Testing a 2-RDM bound against second-order perturbation theory: one C=O bond and one C–C σ bond of propiolic acid with the three bonds at C3 each 24° out of plane

Propiolic acid (C₃H₂O₂, SMILES C#CC(=O)O, with its heavy atoms numbered from the left), with the three bonds at C3 each 24° out of plane. Bond lengths in Å: C2–C3 1.44; C3–O4 1.20. We keep 6 electrons in 6 localized RHF/6-31G orbitals, and freeze the other 30. Filled in the mean field: 1 = σ(C3–O4), 2 = σ(C2–C3), 3 = π(C3–O4). Empty: 4 = π*(C3–O4), 5 = σ*(C2–C3), 6 = σ*(C3–O4).

H = Σ h_pq E_pq + ½ Σ (pq|rs)(E_pq E_rs − δ_qr E_ps), where E_pq = a_p†a_q + b_p†b_q, and a and b annihilate up and down electrons. Our bounds are for this finite model, defined by these rounded integrals, with h_pq = h_qp, (pq|rs) = (qp|rs) = (rs|pq) and all others zero. Repulsion integrals under 15 were replaced by their mean field. All energies are in millihartree.
h11 = −4239, h22 = −3179, h33 = −3033, h44 = −2679, h55 = −2203, h66 = −2499, h12 = −136, h13 = −16, h14 = −54, h15 = 43, h16 = 73, h23 = −45, h24 = −32, h25 = 307, h26 = −138, h34 = 66, h35 = 46, h36 = 18, h45 = −108, h46 = 61, h56 = 24
(11|11) = 912, (11|22) = 424, (11|33) = 622, (11|44) = 576, (11|55) = 448, (11|66) = 762, (22|22) = 715, (22|33) = 370, (22|44) = 430, (22|55) = 668, (22|66) = 448, (33|33) = 562, (33|44) = 526, (33|55) = 385, (33|66) = 564, (44|44) = 554, (44|55) = 447, (44|66) = 561, (55|55) = 670, (55|66) = 471, (66|66) = 701
(13|13) = 72, (14|14) = 28, (16|16) = 173, (23|23) = 15, (24|24) = 26, (25|25) = 159, (26|26) = 23, (34|34) = 170, (35|35) = 15, (36|36) = 30, (45|45) = 24, (46|46) = 43, (56|56) = 27
(11|13) = 16, (11|14) = 23, (11|16) = −92, (11|25) = −89, (11|26) = 45, (11|34) = −72, (11|35) = −29, (11|36) = −19, (11|45) = −24, (11|46) = −24, (11|56) = −18, (22|15) = −22, (22|16) = 75, (22|24) = 32, (22|34) = 86, (22|35) = 24, (22|46) = 31, (22|56) = −18, (33|16) = −65, (33|25) = −65, (33|26) = 24, (33|34) = −75, (33|35) = −15, (33|46) = −22, (44|25) = −94, (55|15) = −16, (55|16) = 78, (55|24) = 25, (55|34) = 87, (55|35) = 19, (55|46) = 25, (66|14) = 19, (66|16) = −45, (66|25) = −99, (66|26) = 30, (66|34) = −33, (66|35) = −19, (66|45) = −23
(13|16) = −20, (13|34) = −31, (13|46) = 42, (14|36) = 25, (15|56) = 16, (16|25) = −34, (16|34) = 125, (16|46) = 24, (23|24) = 18, (23|25) = 19, (24|45) = −20, (25|34) = −40, (25|56) = −15, (26|34) = −16, (26|56) = −20, (34|46) = 15, (35|45) = 15

To see why a bound on the energy E of the lowest singlet is loose, we weaken the correlation. Let F = Σ ε_p n_p, where ε is the diagonal of the Fock matrix, and replace H by F + λ(H − F). Does the bound get the energy right to second order in λ, and which conditions make it do so? The variational 2-RDM (two-electron reduced density matrix) lower bound, or bootstrap, is a semidefinite program. Its unknowns are the one- and two-body moments (expectation values), and it minimizes ⟨H⟩ under conditions that the true state meets. The moments that it finds, the minimizer, need not be those of any state. They can be taken real, and averaged over spin rotations. We start with the sum rules ⟨N⟩ = 6, ⟨E_pq N⟩ = 6⟨E_pq⟩ and ⟨S²⟩ = 0, and with ⟨O†O⟩ ≥ 0 for every O that removes two electrons (the P condition), adds two (Q) or moves one (G). At each step we try further conditions, shortlist them by their results, and from that list keep the cheapest that gains at least three quarters as much as the best, as λ → 0 when we aim at weak coupling and otherwise at λ = 1.

For orbital 1, say, α1 = a1†a1, β1 = b1†b1, α1′ = 1 − α1, n1 = E11, m1 = 2 − n1, S1 is its spin, and s1 and d1 project on single and double occupation. A configuration lists the number of electrons in each orbital. The upper bound comes from a trial state, here the lowest singlet eigenvector, at −13301.801. Its main configurations, with their weights rounded down, are 222000 94.2%, 220200 3.5%, 121101 0.69%, 202020 0.54%, 022002 0.23%, 221100 0.18%. Numbers are computed in floating point unless they are called proved. Proved bounds are rounded outwards. Unproved energies and gains can be off by 1 in their last digit, as we round them so that they add up. Working uses the printed numbers, an expectation value given without working uses the unrounded moments, and a 0 may be a small number rounded.

The ε_p = h_pp + Σ_i [2(pp|ii) − (pi|pi)], summed over filled i, are −1307, −891, −574, 161, 625 and 823. The mean-field determinant has ⟨H⟩ = −13223.
Second-order perturbation theory lowers the energy by λ² times the sum over excitations of a squared matrix element divided by the rise in F. That is 170²/1470 ≈ 19.66 for 33→44, 4(25² − 25·125 + 125²)/2865 ≈ 18.32 for 13→46, 159²/3032 ≈ 8.34 for 22→55, 173²/4260 ≈ 7.03 for 11→66, 4·40²/2251 ≈ 2.84 for 23→45, 4·34²/3646 ≈ 1.27 for 12→56, 4·16²/2449 ≈ 0.42 for 23→46, 30²/2794 ≈ 0.32 for 33→66 and 0.85 for the rest, which add up to 59.05.

At λ = 1, ½ and ¼, the lowest singlet's energy less the determinant's, divided by λ², is −78.801, −66.163 and −62.182. The gaps that P, Q and G leave, divided by λ², are 4.559, 1.967 and 1.414. Their limit as λ → 0 comes from another semidefinite program, for the first- and second-order changes in the moments, and is 1.149. It isn't zero, so P, Q and G get even the second-order energy wrong.

Step 1. We aim at weak coupling, and look at λ = ¼, with the lowest eigenvector there as the trial state. We show a few of the moments, rounded, in units of 10⁻⁵. We mostly pick ones that differ a lot from the trial state's, or that a test below depends on.
moment | meaning | trial state | minimizer
m2m3 | holes in σ(C2–C3) times holes in π(C3–O4) | 9 | 40
m2n4 | holes in σ(C2–C3) times electrons in π*(C3–O4) | 13 | 42
m2n5 | holes in σ(C2–C3) times electrons in σ*(C2–C3) | 90 | 102
E32² | a pair from σ(C2–C3) to π(C3–O4) | 25 | 53
E54² | a pair from π*(C3–O4) to σ*(C2–C3) | 19 | 49
E61² | a pair from σ(C3–O4) to σ*(C3–O4) | −2115 | −2275
E62E43 | electrons from σ(C2–C3) to σ*(C3–O4) and from π(C3–O4) to π*(C3–O4) | 740 | 1335
Against the trial state, the minimizer changes the terms of H that move no electrons by +0.099. Among the others, it saves most on moving a pair from σ(C3–O4) to σ*(C3–O4) (−0.069), then two electrons from σ(C2–C3) and π(C3–O4) to π*(C3–O4) and σ*(C3–O4) (−0.048), then a pair from σ(C2–C3) to π*(C3–O4) (−0.031).
With K = n4 + n5 + n6 electrons excited, ⟨K(K − 1)⟩/⟨K⟩ would be 1 for double excitations alone. It is 1.00 in the trial state and 1.35 in the minimizer, whose excitations come in larger bunches.

To leading order, a double excitation's probability is the square of its amplitude, the moment that moves two electrons from given filled to given empty spin orbitals. So the sum of those squares, divided by half the number of excited electrons, should be at most 1 to that order. It is 0.998 in the trial state and 1.035 in the minimizer, which gets more amplitude than it pays for in excited electrons.

To find the numbered tests, we scan thousands of simple inequalities at the minimizer, and pick a few that it breaks, favouring short ones with a large estimated gain.

Erdahl's T2 condition is ⟨O†O + OO†⟩ ≥ 0 for any sum O of products of a creator followed by two annihilators. The three-body terms cancel.
(1) This tests the amplitude for moving a pair from σ(C2–C3) to π(C3–O4) with the T2 operators u = a3†a2a5 and v = b2†b3a5, writing (u,v) for ⟨u†v + vu†⟩.
(u,u) = ⟨α2α3′α5 + α2′α3α5′⟩ = ⟨α2′ − α2′α3′ − α2′α5 + α3′α5⟩ = 28 − 11 − 27 + 10 = 0
(v,v) = ⟨β2′β3α5 + β2β3′α5′⟩ = ⟨β3′ − β2′β3′ + β2′α5 − β3′α5⟩ = 129 − 11 + 24 − 7 = 135
(u,v) = ⟨a3†b3†b2a2⟩ = 26
For O = 6u − v, (O,O) = 36(0) + 135 − 12(26) = −177, which is impossible. The trial state gives 61.

T1 is like T2, but for products of three annihilators.
(2) This tests the amplitude for moving a pair from π*(C3–O4) to σ*(C2–C3) with the T1 operators u = a2a5b5 and v = a2a4b4.
(u,u) = ⟨α2α5β5 + α2′α5′β5′⟩ = ⟨α2′ − α2′α5 − α2′β5 + α5β5⟩ = 28 − 27 − 24 + 23 = 0
(v,v) = ⟨α2α4β4 + α2′α4′β4′⟩ = ⟨α2′ − α2′α4 − α2′β4 + α4β4⟩ = 28 − 11 − 10 + 105 = 112
(u,v) = ⟨a5†b5†b4a4⟩ = 24
For O = 7u − v, (O,O) = 49(0) + 112 − 14(24) = −224, which is impossible. The trial state gives 100.

T2′ extends T2 by letting each of its two squares add its own single annihilators, on any of the same orbitals, to O. Three sets in braces give the orbitals for each of O's three factors. Doublet or quartet limits O to that spin. We can ask that a few orbitals have a positive reduced density matrix, with only the electron numbers and spins that the other orbitals can complete. Its higher moments are new unknowns, shared with any other condition on those orbitals.
A condition's cost is its number of Lagrange multipliers: one for an equation or inequality, and r(r + 1)/2 for each spin block with r rows, which makes 2034 for P, Q and G.
Several candidates are chosen in advance, with each factor on all the filled or all the empty orbitals. They include two blocks of T2′ that we already expect, together, to get the second order right. To search for good orbitals for another condition, we estimate the gains of many choices at the λ that we look at, solve with up to three of the most promising, and list the best at that λ. Other candidates may just take the orbitals of a numbered test. In all we solve with 18 conditions, and list 13.
condition | cost | gap/λ² at 1 | at ½ | at ¼ | as λ → 0
density matrix of {2,4,5} | 105 | 4.009 | 1.505 | 1.009 | 0.796
density matrix of {2,3,5} | 105 | 4.086 | 1.500 | 0.991 | 0.762
(1) for every choice of orbitals | 120 | 4.557 | 1.788 | 1.218 | 0.966
T1 on {1,2,3}{4,5,6}{4,5,6} | 423 | 3.378 | 1.122 | 0.701 | 0.527
T1 on {1,2,3}{1,2,3}{4,5,6} | 423 | 3.265 | 0.996 | 0.585 | 0.434
T2 on {1,2,3}†{4,5,6}{4,5,6} | 423 | 4.559 | 1.967 | 1.414 | 1.149
T1 on {2,3}{5,6}{1,2,3,4,5,6} | 606 | 3.253 | 1.307 | 0.911 | 0.753
T2 on {3,4,5,6}†{2,6}{4,5} | 664 | 3.894 | 1.620 | 1.187 | 0.983
T2′ on {1,2,3,4,6}†{5}{2,3,5} | 758 | 4.245 | 1.603 | 1.126 | 0.952
T2′ on {1,2,3}†{4,5,6}{4,5,6} | 825 | 4.072 | 1.377 | 0.732 | 0.440
T2′ on {4,5,6}†{1,2,3}{1,2,3} | 825 | 3.971 | 1.348 | 0.714 | 0.343
T2′ on {1,2,3}†{4,5,6}{4,5,6} plus T2′ on {4,5,6}†{1,2,3}{1,2,3} | 1650 | 3.708 | 1.066 | 0.417 | 0.000
doublet T1 | 2485 | 1.167 | 0.336 | 0.180 | 0.135
The cheapest that gets the second order right, to these digits, is T2′ on {1,2,3}†{4,5,6}{4,5,6} plus T2′ on {4,5,6}†{1,2,3}{1,2,3}. We keep T2′ on {1,2,3}†{4,5,6}{4,5,6} plus T2′ on {4,5,6}†{1,2,3}{1,2,3}.

Step 2. We aim at full strength, and look at λ = 1. The unit is now 10⁻⁴.
moment | meaning | trial state | minimizer
d6 | σ*(C3–O4) doubly occupied | 28 | 39
m2m3 | holes in σ(C2–C3) times holes in π(C3–O4) | 31 | 169
m3n6 | holes in π(C3–O4) times electrons in σ*(C3–O4) | 101 | 166
n5n6 | electrons in σ*(C2–C3) times electrons in σ*(C3–O4) | 6 | 104
E43² | a pair from π(C3–O4) to π*(C3–O4) | −3711 | −3858
Against the trial state, the minimizer changes the terms of H that move no electrons by +7.23. Among the others, it saves most on moving a pair from π(C3–O4) to π*(C3–O4) (−2.50), then a pair from σ(C3–O4) to σ*(C3–O4) (−2.08), then an electron from σ(C2–C3) to σ*(C3–O4) (−1.05).
⟨K(K − 1)⟩/⟨K⟩ is 1.41, against 1.03 in the trial state.

(3) W = 3 S1·S6 − 5 S3·S6 vanishes unless σ*(C3–O4) has an unpaired electron. If only orbital 1 has one too, W ≥ −9/4, and if only 3 has, W ≥ −5/4. If both have, W is −½ in the quartet and −3 or 4 in the doublets. So W ≥ −3 s6.
⟨3 s6 + 3 S1·S6 − 5 S3·S6⟩ = 3(78) + 3(−48) − 5(25) = −35, which is impossible. The trial state gives 29.7. Mixing in 35/64.7 ≈ 54% of the trial state would repair it, so alone it can close at most that much of the gap.

(4) X = α1′ + α3′ − α6 takes integer values, so X(X − 1) ≥ 0.
⟨½X(X − 1)⟩ = ⟨α6 + α1′α3′ − α1′α6 − α3′α6⟩ = 78 + 17 − 70 − 33 = −8, which is impossible. The trial state gives 1.8. So alone it can close at most 8/9.8 ≈ 82% of the gap.

Braces limit O to some orbitals.
We solve with 12 conditions, and list 7.
condition | cost | gap/λ² at 1 | at ½ | at ¼ | as λ → 0
(3) alone | 1 | 3.672 | 1.064 | 0.417 | 0.000
(4) alone | 1 | 3.574 | 1.020 | 0.397 | 0.000
T1 on {1,2,3}{4,5,6}{4,5,6} | 423 | 3.007 | 0.779 | 0.300 | 0.000
T2′ on {1,4,6} | 606 | 3.428 | 0.982 | 0.383 | 0.000
density matrix of {2,3,5,6} | 860 | 2.640 | 0.619 | 0.212 | 0.000
T2 on {2,3,4}†{2,5}{1,2,3,5,6} | 1407 | 2.873 | 0.758 | 0.295 | 0.000
T2 on {4,5,6}†{1,2,3}{4,5,6} | 1863 | 3.003 | 0.771 | 0.298 | 0.000
We keep the density matrix of {2,3,5,6}.

Step 3. We aim at full strength, and look at λ = 1.
moment | meaning | trial state | minimizer
m3 | holes in π(C3–O4) | 871 | 925
n4 | electrons in π*(C3–O4) | 861 | 915
m1n6 | holes in σ(C3–O4) times electrons in σ*(C3–O4) | 178 | 208
n4n6 | electrons in π*(C3–O4) times electrons in σ*(C3–O4) | 91 | 124
E43² | a pair from π(C3–O4) to π*(C3–O4) | −3711 | −3815
Against the trial state, the minimizer changes the terms of H that move no electrons by +5.70. Among the others, it saves most on moving a pair from π(C3–O4) to π*(C3–O4) (−1.76), then a pair from σ(C3–O4) to σ*(C3–O4) (−1.63), then two electrons from σ(C3–O4) and π(C3–O4) to π*(C3–O4) and σ*(C3–O4) (−0.93).

(5) This tests the amplitude for moving an electron from π(C3–O4) to σ*(C2–C3) with the T1 operators u = a1b5a6, v = a1a3b6 and w = b1a3a6.
(u,u) = ⟨α1β5α6 + α1′β5′α6′⟩ = ⟨α1′ − α1′β5 − α1′α6 + β5α6⟩ = 72 − 11 − 69 + 7 = −1, which is already impossible
(v,v) = ⟨α1α3β6 + α1′α3′β6′⟩ = ⟨β6 + α1′α3′ − α1′β6 − α3′β6⟩ = 76 + 19 − 35 − 38 = 22
(w,w) = ⟨β1α3α6 + β1′α3′α6′⟩ = ⟨α6 + β1′α3′ − β1′α6 − α3′α6⟩ = 76 + 35 − 35 − 28 = 48
(u,v) = ⟨−a6†b5†b6a3⟩ = −2
(u,w) = ⟨−a1†b5†b1a3⟩ = −1
(v,w) = ⟨−a1†b6†b1a6⟩ = −34
For O = 7u + 6v + 4w, (O,O) = 49(−1) + 36(22) + 16(48) + 84(−2) + 56(−1) + 48(−34) = −345, which is impossible. The trial state gives 348.

(6) This tests the amplitude for moving two electrons from π(C3–O4) and π*(C3–O4) to σ(C3–O4) and σ*(C3–O4) with the T2 operators u = b4†a1a6, v = b1†a1a3 and w = b1†a1a6.
(u,u) = ⟨α1β4′α6 + α1′β4α6′⟩ = ⟨α6 + α1′β4 − α1′α6 − β4α6⟩ = 76 + 34 − 69 − 39 = 2
(v,v) = ⟨α1β1′α3 + α1′β1α3′⟩ = ⟨β1′ − α1′β1′ + α1′α3′ − β1′α3′⟩ = 72 − 33 + 19 − 35 = 23
(w,w) = ⟨α1β1′α6 + α1′β1α6′⟩ = ⟨α1′ − α1′β1′ − α1′α6 + β1′α6⟩ = 72 − 33 − 69 + 35 = 5
(u,v) = ⟨−a6†b1†b4a3⟩ = 12
(u,w) = ⟨b4†b1α1′ − b4†b1α6⟩ = −2 − (−3) = 1
(v,w) = ⟨−a6†a3α1′ + a6†a3β1′⟩ = −4 + (−4) = −8
For O = 2u − v − w, (O,O) = 4(2) + 23 + 5 − 4(12) − 4(1) + 2(−8) = −32, which is impossible. The trial state gives 10.8. So alone it can close at most 32/42.8 ≈ 75% of the gap.

We solve with 10 conditions, and list 8.
condition | cost | gap/λ² at 1 | at ½ | at ¼ | as λ → 0
(6) alone | 1 | 2.576 | 0.607 | 0.210 | 0.000
T1 on {1}{6}{3,5} | 13 | 2.602 | 0.607 | 0.207 | 0.000
T1 on {1,2,3}{4,5,6}{4,5,6} | 423 | 2.390 | 0.530 | 0.172 | 0.000
density matrix of {1,3,4,6} | 860 | 1.937 | 0.376 | 0.100 | 0.000
doublet T2 on {1,3,4,5,6}†{1,6}{1,2,3,6} | 1830 | 2.138 | 0.466 | 0.156 | 0.000
T2 on {4,5,6}†{1,2,3}{4,5,6} | 1863 | 2.412 | 0.548 | 0.188 | 0.000
T2 on {1,2,3}†{1,2,3}{4,5,6} | 1863 | 2.502 | 0.538 | 0.181 | 0.000
doublet T1 | 2485 | 1.047 | 0.278 | 0.094 | 0.000
We keep doublet T1.

Step 4. We aim at full strength, and look at λ = 1. The unit is now 10⁻⁵.
moment | meaning | trial state | minimizer
m1m2 | holes in σ(C3–O4) times holes in σ(C2–C3) | 58 | 163
m1n6 | holes in σ(C3–O4) times electrons in σ*(C3–O4) | 1784 | 1878
m2n6 | holes in σ(C2–C3) times electrons in σ*(C3–O4) | 121 | 252
E43m1 | an electron from π(C3–O4) to π*(C3–O4), times holes in σ(C3–O4) | −119 | −211
E61E43 | electrons from σ(C3–O4) to σ*(C3–O4) and from π(C3–O4) to π*(C3–O4) | −15223 | −15683
Against the trial state, the minimizer changes the terms of H that move no electrons by +2.27. Among the others, it saves most on moving two electrons from σ(C3–O4) and π(C3–O4) to π*(C3–O4) and σ*(C3–O4) (−1.05), then a pair from π(C3–O4) to π*(C3–O4) (−0.59), then a pair from σ(C3–O4) to σ*(C3–O4) (−0.50).

(7) This tests the amplitude for moving two electrons from σ(C2–C3) and π*(C3–O4) to π(C3–O4) and σ*(C3–O4) with the T1 operators u = a1a3a6, v = a1a4a6 and w = a1a2a4.
(u,u) = ⟨α1α3α6 + α1′α3′α6′⟩ = ⟨α6 + α1′α3′ − α1′α6 − α3′α6⟩ = 733 + 111 − 634 − 202 = 8
(v,v) = ⟨α1α4α6 + α1′α4′α6′⟩ = ⟨α1′ − α1′α4 − α1′α6 + α4α6⟩ = 686 − 174 − 634 + 140 = 18
(w,w) = ⟨α1α2α4 + α1′α2′α4′⟩ = ⟨α4 + α1′α2′ − α1′α4 − α2′α4⟩ = 4381 + 42 − 174 − 113 = 4136
(u,v) = ⟨−a4†a3α1′ + a4†a3α6⟩ = −(−66) + (−65) = 1
(u,w) = ⟨a3†a6†a4a2⟩ = 245
(v,w) = ⟨a6†a2α1′ − a6†a2α4⟩ = 18 − 189 = −171
For O = 13u − 6v − w, (O,O) = 169(8) + 36(18) + 4136 − 156(1) − 26(245) + 12(−171) = −2442, which is impossible. The trial state gives 825.

We solve with 9 conditions, and list 6.
condition | cost | gap/λ² at 1 | at ½ | at ¼ | as λ → 0
(7) with any coefficients | 6 | 1.007 | 0.278 | 0.094 | 0.000
T2 on {1,2,3}†{1,2,3}{4,5,6} | 1863 | 1.047 | 0.274 | 0.093 | 0.000
T2 on {4,5,6}†{1,2,3}{4,5,6} | 1863 | 1.047 | 0.278 | 0.094 | 0.000
T2′ on {1,3,4,6} | 2928 | 1.030 | 0.274 | 0.091 | 0.000
T2 on {1,2,3,4,6}†{3,4,6}{1,3,4,6} | 3315 | 1.024 | 0.269 | 0.090 | 0.000
quartet T2 | 4095 | 0.902 | 0.200 | 0.057 | 0.000
We keep quartet T2.

At λ = 1 the gap is now 0.902, and the error in the second-order energy has gone from 1.149 to 0.000. Leaving out each addition in turn would lose 0.059, 0.008, 0.152 and 0.145 at λ = 1. For comparison, P, Q and G would leave 1.094 with all of T1 at a cost of 2695, or 0.085 with all of T2′ at a cost of 30201.

For the conditions that we kept, the Lagrange multipliers write H as a constant plus terms with nonnegative expectation values (a sum-of-squares certificate, too long to print). Rounding them and the trial state, checking in exact arithmetic and rounding the result outwards proves −13302.704 ≤ E ≤ −13301.801.
Evaluating the certificate in the trial state shows where the remaining gap is, rounded so as to add up: 0.032 in P, 0.056 in Q, 0.512 in G, 0.063 in T2′ on {1,2,3}†{4,5,6}{4,5,6} plus T2′ on {4,5,6}†{1,2,3}{1,2,3}, 0.019 in the density matrix of {2,3,5,6}, 0.118 in doublet T1 and 0.102 in quartet T2.